Finite-size gap criteria for a 5-state chain with a matrix-product ground state

On an infinite chain with the states |0⟩, |1⟩, |2⟩, |3⟩, |4⟩, Ω has amplitudes ⋯A(s₁)A(s₂)⋯, where
A(0) = [[1,0,0], [0,1,0], [0,0,1]]
A(1) = [[0,1,0], [0,0,1], [1,0,0]]
A(2) = [[0,0,1], [−1,0,0], [0,1,0]]
A(3) = [[0,1,0], [0,0,1], [−1,0,0]]
A(4) = [[0,1,0], [0,0,−1], [1,0,0]]
In H = Σhᵢ, each h projects 2 adjacent sites on the kernel of their density matrix in Ω. Bound the bulk gap Δ.

All bounds are rounded outwards (lower ones down, upper ones up). The percentage width comes from the printed bounds.

The entries of A(s₁)A(s₂) give the 2-site states that occur in Ω:
(1,1): |00⟩ − |12⟩ + |21⟩ − |23⟩ + |24⟩ − |32⟩ − |42⟩
(1,2): |01⟩ + |03⟩ + |04⟩ + |10⟩ + |22⟩ + |30⟩ + |40⟩
(1,3): |02⟩ + |11⟩ + |13⟩ − |14⟩ + |20⟩ + |31⟩ + |33⟩ − |34⟩ + |41⟩ + |43⟩ − |44⟩
(2,1): −|02⟩ + |11⟩ − |13⟩ + |14⟩ − |20⟩ + |31⟩ − |33⟩ + |34⟩ − |41⟩ + |43⟩ − |44⟩
(2,2): |00⟩ + |12⟩ − |21⟩ − |23⟩ − |24⟩ + |32⟩ − |42⟩
(2,3): |01⟩ + |03⟩ − |04⟩ + |10⟩ − |22⟩ + |30⟩ − |40⟩
(3,1): |01⟩ − |03⟩ + |04⟩ + |10⟩ − |22⟩ − |30⟩ + |40⟩
(3,2): |02⟩ + |11⟩ + |13⟩ + |14⟩ + |20⟩ − |31⟩ − |33⟩ − |34⟩ + |41⟩ + |43⟩ + |44⟩
(3,3): |00⟩ + |12⟩ + |21⟩ + |23⟩ − |24⟩ − |32⟩ + |42⟩
They span 9 of 25 dimensions. Products of length 2 span all 3×3 matrices and 3 sites have exactly 9 zero-energy states. So on any longer stretch those differ only by their end indices, and Ω is the infinite chain's only one. The range of h is the orthogonal complement, spanned by these orthogonal vectors (squared norms in brackets):
φ₁ = |12⟩ + |24⟩ (2); φ₂ = |21⟩ + |32⟩ (2); φ₃ = |23⟩ − |42⟩ (2); φ₄ = 2|00⟩ − |12⟩ − |21⟩ + |23⟩ + |24⟩ + |32⟩ + |42⟩ (10)
φ₅ = |01⟩ − |10⟩ (2); φ₆ = |03⟩ − |30⟩ (2); φ₇ = |04⟩ − |40⟩ (2); φ₈ = |01⟩ − |03⟩ − |04⟩ + |10⟩ + 2|22⟩ − |30⟩ − |40⟩ (10)
φ₉ = |02⟩ − |13⟩ (2); φ₁₀ = |11⟩ − |43⟩ (2); φ₁₁ = |14⟩ + |33⟩ (2); φ₁₂ = |20⟩ + |34⟩ (2); φ₁₃ = |31⟩ + |44⟩ (2); φ₁₄ = |02⟩ + |13⟩ − |20⟩ + |34⟩ (4); φ₁₅ = |11⟩ − |14⟩ − |31⟩ + |33⟩ − 2|41⟩ + |43⟩ + |44⟩ (10); φ₁₆ = 5|02⟩ − 4|11⟩ + 5|13⟩ + 4|14⟩ + 5|20⟩ + 4|31⟩ − 4|33⟩ − 5|34⟩ − 12|41⟩ − 4|43⟩ − 4|44⟩ (340)

H² is H plus anticommutators, and only those of overlapping terms can be negative. Projectors obey {h₁,h₂} ≥ −c(h₁ + h₂), where c² is the largest eigenvalue x < 1 of h₁h₂. Its distinct blocks with such an x above 0:
On the 47 states connected to |000⟩ h₁ and h₂ have ranks 32 and 32; (25x − 4)(4x − 1)⁵(x − 1)²⁰(4624x² − 712x + 1)²(28900x² − 19801x + 484) = 0; x = 0.660
On the 39 states connected to |001⟩ h₁ and h₂ have ranks 24 and 24; (4x − 1)⁵(x − 1)¹²(400x² − 280x + 9)²(722500x³ − 323825x² + 33784x − 144) = 0; x = (7 + 2√10)/20
So c ≤ 0.817: H² ≥ (1 − 2c)H has coefficient −0.634 and fails.

Finite-size criteria. Let εₘ be the least nonzero level of m consecutive terms. Here ε₃ ≥ 0.1971, so for weights wⱼ the translates of (Σwⱼhⱼ)² sum to at least ε₃(Σwⱼ)²H/3, by Cauchy–Schwarz. That sum counts the products of terms n apart with weight qₙ = Σwⱼwⱼ₊ₙ. Compared with q₁H², it lacks only products of commuting terms, which are ≥ 0, and h² = h bounds its excess.
Knabe's flat weights: w = (1, 1, 1), q = (3, 2, 1), so 2H² + H ≥ (3²/3)·0.1971H, which is empty unless ε₃ > 1/3.
Gosset and Mozgunov's j(m + 1 − j): w = (3, 4, 3), q = (34, 24, 9), so 24H² + 10H ≥ (10²/3)·0.1971H, which is empty unless ε₃ > 3/10.

The transfer map E(X) = ΣA(s)XA(s)ᵀ is [[1,3,1], [1,1,3], [3,1,1]] on X₁₁,X₂₂,X₃₃ and [[1,1,−1], [−1,1,−1], [1,1,1]] on X₁₂,X₂₃,X₃₁ (likewise transposed). From (x − 1)²(x − 5)(x² + 2x + 4)(x² − 2x + 4)² = 0 its top eigenvalue is λ = 5, with left eigenvector L = diag(1, 1, 1) and right R = diag(1, 1, 1). The next in modulus is 2.00e^(±0.33πi), so the correlation length is 1.09.

Upper bound. Superpose, with phases zˣ = e^(ikx), the states in which site x has B in place of A, where B(0) = e₂₂ + e₃₃, B(1) = 2e₂₃, B(2) = e₁₃ − e₂₁, B(3) = 2e₂₃, B(4) = −2e₂₃ in matrix units eᵢⱼ. A term of H feels only the copies with B under it, and each φ with N ≠ 0 contributes:
φ | N = ⟨φ|BA + zAB⟩ | tr(N†LNR)/‖φ‖²
φ₁ | (1−z)e₁₁ + e₂₂ − ze₃₃ | 2 − cos k
φ₂ | (1−z)e₁₁ + e₂₂ + ze₃₃ | 2 − cos k
φ₃ | (−1+z)e₁₁ + e₂₂ + ze₃₃ | 2 − cos k
φ₄ | (−1−z)e₁₁ + (−1+2z)e₂₂ + (2−z)e₃₃ | 6/5 − (3/5) cos k
φ₅ | −ze₁₂ + (−1+z)e₂₃ + e₃₁ | 2 − cos k
φ₆ | −ze₁₂ + (−1+z)e₂₃ − e₃₁ | 2 − cos k
φ₇ | −ze₁₂ + (1−z)e₂₃ + e₃₁ | 2 − cos k
φ₈ | (2−z)e₁₂ + (1+z)e₂₃ + (1−2z)e₃₁ | 6/5 − (3/5) cos k
φ₉ | −ze₁₃ + (1−z)e₂₁ + e₃₂ | 2 − cos k
φ₁₂ | (1−z)e₁₃ + e₂₁ + ze₃₂ | 2 − cos k
φ₁₄ | −e₁₃ − ze₂₁ + (1−z)e₃₂ | 1 − (1/2) cos k
φ₁₆ | (5−10z)e₁₃ + (10−5z)e₂₁ + (5+5z)e₃₂ | 15/17 − (15/34) cos k
The sum 1724/85 − (862/85) cos k, over λ²tr(LR) = 75, is the energy per site: 431/1275 at k = 2π/3. Less their component 2/3 along Ω, copies 0,1,2,3 sites apart overlap by 28/45, −49/225, −98/1125, 392/5625, and the Fourier sum of all overlaps is the squared norm per site, 385/351. So Δ ≤ 0.309. The single mode Σₓe^(ikx)(Oₓ − ⟨O⟩)Ω with O = |0⟩⟨0| and k = 0 gives 14/17. Optimizing B on 1, 2, 3 sites (36, 180, 900 parameters, 6 s) gives Δ ≤ 0.259, 0.228, 0.222 at k = 2π/3.

The lower bounds from each length follow, but no length makes a finite-size criterion positive. A semidefinite program also finds a γ for which H² − γH splits into positive m-term pieces and positive distant products, so Δ ≥ γ.
m | largest matrix | εₘ ≥ | unknowns in the program | γ | seconds
2 | 47 | 0.1837 | 56 | fails (≈ −0.63) | 0.06
3 | 219 | 0.1971 | 2322 | 0.107 | 7

So 0.107 ≤ Δ ≤ 0.222, a width of 52% of the upper bound.